Spin-3/2 Ising model on the bcc lattice, with J₁, J₂, J₃ and D

The infinite bcc lattice consists of the integer points (x, y, z) with all three coordinates even or all odd, with metric R² = x² + y² + z². Each site has a doubled spin S = ±1 or ±3, and H = Σ J SᵢSⱼ + Σ D Sᵢ², counting each pair once, with couplings labelled by symmetry class.

class | R² | example | pairs per site
1 | 3 | (0,0,0) to (1,1,1) | 4
2 | 4 | (0,0,0) to (2,0,0) | 3
3 | 8 | (0,0,0) to (2,2,0) | 6

Bound the ground-state energy per site, E₀, for (J₁, J₂, J₃, D) = (−4, 2, 1, 1), (3, 1, 1, 1), (5, −3, 3, 11) and (4, 3, 1, 8).

With spatial averages Q = ⟨S²⟩ and C = ⟨SᵢSⱼ⟩, the energy per site is E = 4J₁C₁ + 3J₂C₂ + 6J₃C₃ + DQ. An inequality that holds in every state of a small cluster can be averaged over all the cluster's symmetry images. That makes it a linear constraint on these moments in any configuration, periodic or not. Below, a, b, c, … are the values on a cluster's sites, in order, and brackets give the classes of their pairs. Each step adds a constraint that the last optimum violates, and minimizes E again. The steps were picked from a wider search, with the final certificate known.

For (−4, 2, 1, 1), E = Q − 16C₁ + 6C₂ + 6C₃. Term by term, E ≥ −251 at the moments (Q, C₁, C₂, C₃) = (1, 9, −9, −9).
On the pair a (0,0,0), b (1,1,1) [in class 1], ⟨(b−a)²⟩ = 2Q − 2C₁, so L₁ = Q − C₁ ≥ 0. It was −8 at the last optimum; now linear programming gives E ≥ −243 at (9, 9, −9, −9).
On the triangle a (0,0,0), b (2,2,0), c (1,1,1) [ac, bc in class 1; ab in 3], ⟨(a+b−c)²⟩ = 3Q − 4C₁ + 2C₃ ≥ 1, as the sum is odd, so L₂ = −1 + 3Q − 4C₁ + 2C₃ ≥ 0. It was −28; now E ≥ −159 at (9, 9, −9, 5).
On (0,0,0), (2,0,0), (1,1,1) [ac, bc in 1; ab in 2], (a+b−c)² ≥ 1 gives L₃ = −1 + 3Q − 4C₁ + 2C₂ ≥ 0. It was −28; now E ≥ −131 at (9, 2, −9, −9).
On (2,0,0), (0,2,0), (0,0,2) [all pairs in class 3], (a+b+c)² ≥ 1 gives L₄ = −1 + 3Q + 6C₃ ≥ 0. It was −28; now E ≥ −337/3 at (9, 13/3, −13/3, −13/3).
On the centred tetrahedron a (0,0,0), b (2,2,0), c (1,1,1), d (2,0,2), e (0,2,2) [ac, bc, cd, ce in 1; ab, ad, ae, bd, be, de in 3], ⟨(a+b−2c+d+e)²⟩ = 8Q − 16C₁ + 12C₃, so L₅ = 2Q − 4C₁ + 3C₃ ≥ 0. It was −37/3; now E ≥ −97 at (9, 2, −9, −10/3).
On a (1,1,−1), b (0,0,0), c (2,0,0), d (0,2,0), e (1,1,1), add these lines, whose means follow the arrows:
  −(ab + ac + ad + be + ce + de) → −6C₁
  ae + bc + bd → 3C₂
  cd → C₃
Over 4⁵ states the least sum is −18, so L₆ = 18 − 6C₁ + 3C₂ + C₃ ≥ 0. It was −73/3; now E ≥ −148/3 at (9, 5/4, −37/18, −13/3).
On the centred tetrahedron a (0,0,0), b (2,2,0), c (1,1,1), d (2,0,2), e (0,2,2), add:
  −(ac + bc + cd + ce) → −4C₁
  ab + ad + ae + bd + be + de → 6C₃
Over 4⁵ states the least sum is −18, so L₇ = 9 − 2C₁ + 3C₃ ≥ 0. It was −13/2; now E ≥ −45 at (9, 9/2, 3, 0).
The certificate is E + 45 = (2/3)L₅ + 2L₆ + (2/3)L₇ + (1/3)(9 − Q), in which no term is negative. From above, a search of periodic cells suggests S = −3 where x − z ≡ 0, 2 mod 8; otherwise S = +3 (4-site cell). Per cell SᵢSⱼ sums to 72 over 16, 36 over 12 and 0 over 24 pairs, which matches the optimum, so E₀ = −45.
Relative to the ordering energy (a uniformly random configuration’s energy minus this one’s), 5 + 45 = 50, the gap went 412%, 396%, 228%, 172%, 135%, 104%, 8.7%, 0, and dropping one constraint reopens it to 8.0% (L₅), 84% (L₆) or 8.7% (L₇). For general couplings the multipliers are (−6J₁ − 8J₂ − 6J₃)/3 on L₅, J₂ on L₆, (6J₁ + 7J₂ + 12J₃)/3 on L₇ and (−12J₁ − 16J₂ − 12J₃ − 3D)/3 on (9 − Q). Varying D alone, the proof holds for D ≤ 4/3.

For (3, 1, 1, 1), E = Q + 12C₁ + 3C₂ + 6C₃. With L₁ to L₇, E ≥ −152 at (9, −9, −9, −13/3).
On the sites of L₂, (a+b+c)² ≥ 1 gives L₈ = −1 + 3Q + 4C₁ + 2C₃ ≥ 0. It was −56/3; now E ≥ −96 at (9, −9, −9, 5).
On the sites of L₃, (a+b+c)² ≥ 1 gives L₉ = −1 + 3Q + 4C₁ + 2C₂ ≥ 0. It was −28; now E ≥ −82 at (9, −13/3, −13/3, −13/3).
On the tetrahedron a (2,0,0), b (0,2,0), c (1,1,1), d (0,0,2) [ac, bc, cd in 1; ab, ad, bd in 3], 3c² + 2ab + 4ac + 2ad + 4bc + 2bd + 4cd ≥ −27 in all 4⁴ states, so L₁₀ = 9 + Q + 4C₁ + 2C₃ ≥ 0. It was −8; now E ≥ −70 at (9, −7/3, −25/3, −13/3).
On the sites of L₆, add:
  ab + ac + ad + be + ce + de → 6C₁
  ae + bc + bd → 3C₂
  cd → C₃
Over 4⁵ states the least sum is −18, so L₁₁ = 18 + 6C₁ + 3C₂ + C₃ ≥ 0. It was −76/3; now E ≥ −134/3 at (9, −7/3, 1/9, −13/3).
On the sites of L₇, add:
  ac + bc + cd + ce → 4C₁
  ab + ad + ae + bd + be + de → 6C₃
Over 4⁵ states the least sum is −18, so L₁₂ = 9 + 2C₁ + 3C₃ ≥ 0. It was −26/3; now E ≥ −36 at (5, −3, 1/3, −1).
The certificate is E + 36 = L₁₀ + L₁₁ + L₁₂. Take S = −3 where 3x − z ≡ 0, 2 mod 8; otherwise S = +3 (4-site cell). Per cell SᵢSⱼ sums to −72 over 16, 36 over 12 and 0 over 24 pairs, and the moments are (9, −9/2, 3, 0), so E₀ = −36.
Relative to the ordering energy, 5 + 36 = 41, the gap went 283%, 146%, 112%, 83%, 21%, 0, and dropping one constraint reopens it to 20% (L₁₀), 51% (L₁₁) or 21% (L₁₂). The simpler choice of S = −3 where x ≡ 0 mod 2; otherwise S = +3 (2-site cell) has moments (9, −9, 9, 9), so the certificate's nonzero term is L₁₂ = 18, and it lies 18 above the lower bound.

For (5, −3, 3, 11), E = 11Q + 20C₁ − 9C₂ + 18C₃. With L₁ to L₁₂, E ≥ −1592/15 at (59/15, −9/5, 9, −9/5).
On (0,0,0), (2,0,0), (0,2,0) [ab, ac in 2; bc in 3], (b+c−a)² ≥ 1 gives L₁₃ = −1 + 3Q − 4C₂ + 2C₃ ≥ 0. It was −144/5; now E ≥ −50 at (5, −3, 3, −1).
On a (0,0,0), b (2,0,0), c (0,2,0), d (1,1,1), e (0,0,2) [ad, bd, cd, de in 1; ab, ac, ae in 2; bc, be, ce in 3], ⟨(b+c+d+e−a)²⟩ = 5Q + 4C₁ − 6C₂ + 6C₃ ≥ 1, so L₁₄ = −1 + 5Q + 4C₁ − 6C₂ + 6C₃ ≥ 0. It was −12; now E ≥ −32 at (5, −3, 1, −1).
On a cluster of 9 sites, optimized weights (not listed), checked on all 4⁹ states, give L₁₅ = 27 + 19Q + 36C₁ − 12C₂ + 30C₃ ≥ 0. It was −28; now E ≥ −22 at (9, −13/2, 7, 4).
On a (0,0,0), b (2,0,0), c (0,2,0), d (2,2,0), e (1,1,1), f (0,0,2), g (2,0,2), k (0,2,2), add:
  4a² + b² + c² + d² + e² + f² + g² + k² → 11Q
  4(ae + de + eg + ek) → 16C₁
  −2(bd + bg + cd + ck + fg + fk) − 4(ab + ac + af) → −24C₂
  4(ad + ag + ak) + 2(bc + bf + cf + dg + dk + gk) → 24C₃
Over 4⁸ states the least sum is −53, so L₁₆ = 53 + 11Q + 16C₁ − 24C₂ + 24C₃ ≥ 0. It was −24; now E ≥ −58/3 at (19/3, −13/2, 55/9, 16/3).
The certificate is E + 58/3 = (1/18)L₁₄ + (1/2)L₁₅ + (1/9)L₁₆. Take S = −1 where 3x − z ≡ 0 mod 12; S = +1 for 6; S = −3 for 2, 8; otherwise S = +3 (6-site cell). Per cell SᵢSⱼ sums to −72 over 24, 54 over 18 and −4 over 36 pairs, and the moments are (19/3, −3, 3, −1/9), so E₀ = −58/3.
Relative to the ordering energy, 55 + 58/3 = 223/3, the gap went 117%, 41%, 17%, 3.6%, 0, and dropping one constraint reopens it to 0.43% (L₁₄), 17% (L₁₅) or 3.6% (L₁₆). The simpler choice of S = −3 where 3x − z ≡ 0, 2 mod 8; otherwise S = +3 (4-site cell) has moments (9, −9/2, 3, 0), so the certificate's nonzero terms are L₁₄ = 8 and L₁₆ = 8, and it lies (1/18)·8 + (1/9)·8 = 4/3 above the lower bound.

For (4, 3, 1, 8), E = 8Q + 16C₁ + 9C₂ + 6C₃. With L₁ to L₁₆, E ≥ −419/15 at (59/15, 0, −27/5, −9/5).
On (0,0,0), (2,0,0) [in class 2], ⟨(a+b)²⟩ = 2Q + 2C₂, so L₁₇ = Q + C₂ ≥ 0. It was −22/15; now E ≥ −397/15 at (59/15, −11/15, −59/15, −9/5).
On the sites of L₁₃, (a+b+c)² ≥ 1 gives L₁₈ = −1 + 3Q + 4C₂ + 2C₃ ≥ 0. It was −128/15; now E ≥ −73/3 at (59/15, −9/5, −9/5, −9/5).
On a (1,1,−1), b (0,0,0), c (2,0,0), d (0,2,0), e (1,1,1) [ab, ac, ad, be, ce, de in 1; ae, bc, bd in 2; cd in 3], ⟨(a+b+c+d+e)²⟩ = 5Q + 12C₁ + 6C₂ + 2C₃ ≥ 1, so L₁₉ = −1 + 5Q + 12C₁ + 6C₂ + 2C₃ ≥ 0. It was −52/3; now E ≥ −8/3 at (17/3, −1/2, −8/3, −8/3).
On a (1,1,−1), b (0,0,0), c (2,0,0), d (0,2,0), e (2,2,0), f (−1,1,1), g (1,1,1) [ab, ac, ad, ae, bf, bg, cg, df, dg, eg in 1; ag, bc, bd, ce, de, fg in 2; af, be, cd in 3; cf, ef in a further class 4, with R² = 11], ⟨(a+b+c+d+e+f+g)²⟩ = 7Q + 20C₁ + 12C₂ + 6C₃ + 4C₄ ≥ 1, so −1 + 7Q + 20C₁ + 12C₂ + 6C₃ + 4C₄ ≥ 0. On a (−2,0,0), b (0,0,0), c (2,0,0), d (0,2,0), e (−1,1,1), f (1,1,1), g (0,0,2) [ae, be, bf, cf, de, df, eg, fg in 1; ab, bc, bd, bg, ef in 2; ad, ag, cd, cg, dg in 3; af, ce in 4; ac in a further class 6, with R² = 16], ⟨(a+b+c+d+e+f+g)²⟩ = 7Q + 16C₁ + 10C₂ + 10C₃ + 4C₄ + 2C₆ ≥ 1, so −1 + 7Q + 16C₁ + 10C₂ + 10C₃ + 4C₄ + 2C₆ ≥ 0. On a (1,1,−1), b (0,0,0), c (2,0,0), d (0,2,0), e (2,2,0), f (1,1,1), g (1,1,3) [ab, ac, ad, ae, bf, cf, df, ef in 1; af, bc, bd, ce, de, fg in 2; be, cd in 3; bg, cg, dg, eg in 4; ag in 6], ⟨(a+b+c+d+e+f−g)²⟩ = 7Q + 16C₁ + 8C₂ + 4C₃ − 8C₄ − 2C₆ ≥ 1, so −1 + 7Q + 16C₁ + 8C₂ + 4C₃ − 8C₄ − 2C₆ ≥ 0. Adding these three cancels C₄ and C₆ and leaves L₂₀ = −3 + 21Q + 52C₁ + 30C₂ + 20C₃ ≥ 0. It was −130/3; now E ≥ 17/7 at (1, −3/7, 5/21, −1/7).
On a (0,0,0), b (2,0,0), c (0,2,0), d (1,−1,1), e (−1,1,1), f (1,1,1), g (0,0,2) [ad, ae, af, bd, bf, ce, cf, dg, eg, fg in 1; ab, ac, ag, df, ef in 2; bc, bg, cg, de in 3; be, cd in 4], ⟨(a+b+c+d+e+f+g)²⟩ = 7Q + 20C₁ + 10C₂ + 8C₃ + 4C₄ ≥ 1, so −1 + 7Q + 20C₁ + 10C₂ + 8C₃ + 4C₄ ≥ 0. On a (−2,0,0), b (0,0,0), c (2,0,0), d (0,2,0), e (−1,1,1), f (1,1,1), g (0,0,2) [ae, be, bf, cf, de, df, eg, fg in 1; ab, bc, bd, bg, ef in 2; ad, ag, cd, cg, dg in 3; af, ce in 4; ac in 6], ⟨(a+b+c+d+e+f+g)²⟩ = 7Q + 16C₁ + 10C₂ + 10C₃ + 4C₄ + 2C₆ ≥ 1, so −1 + 7Q + 16C₁ + 10C₂ + 10C₃ + 4C₄ + 2C₆ ≥ 0. On a (1,1,−1), b (0,0,0), c (2,0,0), d (0,2,0), e (2,2,0), f (1,1,1), g (1,1,3) [ab, ac, ad, ae, bf, cf, df, ef in 1; af, bc, bd, ce, de, fg in 2; be, cd in 3; bg, cg, dg, eg in 4; ag in 6], ⟨(a+b+c+d+e+f−g)²⟩ = 7Q + 16C₁ + 8C₂ + 4C₃ − 8C₄ − 2C₆ ≥ 1, so −1 + 7Q + 16C₁ + 8C₂ + 4C₃ − 8C₄ − 2C₆ ≥ 0. Adding these three cancels C₄ and C₆ and leaves L₂₁ = −3 + 21Q + 52C₁ + 28C₂ + 22C₃ ≥ 0. It was −16/21; now E ≥ 57/23 at (1, −7/23, −1/23, −1/23).
The certificate is E − 57/23 = (5/46)L₁₉ + (5/23)L₂₀ + (3/46)L₂₁ + (35/23)(−1 + Q). Take S = −1 at (1,1,−1), (0,0,0), (2,0,0), (−2,2,0), (0,2,0), (−1,3,1), (1,3,1), (3,3,1), (0,−2,2), (0,0,2), (2,0,2), (2,2,2), (−1,1,3), (1,1,3), (−1,3,3), (1,1,5); otherwise S = +1, with periods (4,4,0), (4,0,4), (0,4,4) (32-site cell). Per cell SᵢSⱼ sums to −32 over 128, −8 over 96 and −16 over 192 pairs, and the moments are (1, −1/4, −1/12, −1/12), so 57/23 ≤ E₀ ≤ 11/4. The gap, (5/46)·(1/3) + (5/23)·(5/6) + (3/46)·(5/6) = 25/92, comes from L₁₉ = 1/3, L₂₀ = 5/6 and L₂₁ = 5/6. The search did not close it.
Relative to the ordering energy, 40 − 11/4 = 149/4, the gap went 82%, 78%, 73%, 15%, 0.86%, 0.73%, and dropping one constraint widens it to 1.1% (L₁₉), 1.4% (L₂₀) or 0.86% (L₂₁). The simpler choice of S = −1 where x − z ≡ 0 mod 4; otherwise S = +1 (2-site cell) has moments (1, 0, −1/3, −1/3), so the certificate's nonzero terms are L₁₉ = 4/3, L₂₀ = 4/3 and L₂₁ = 4/3, and it lies (5/46)·(4/3) + (5/23)·(4/3) + (3/46)·(4/3) = 12/23 above the lower bound.

The searches whose results were kept took 1 s.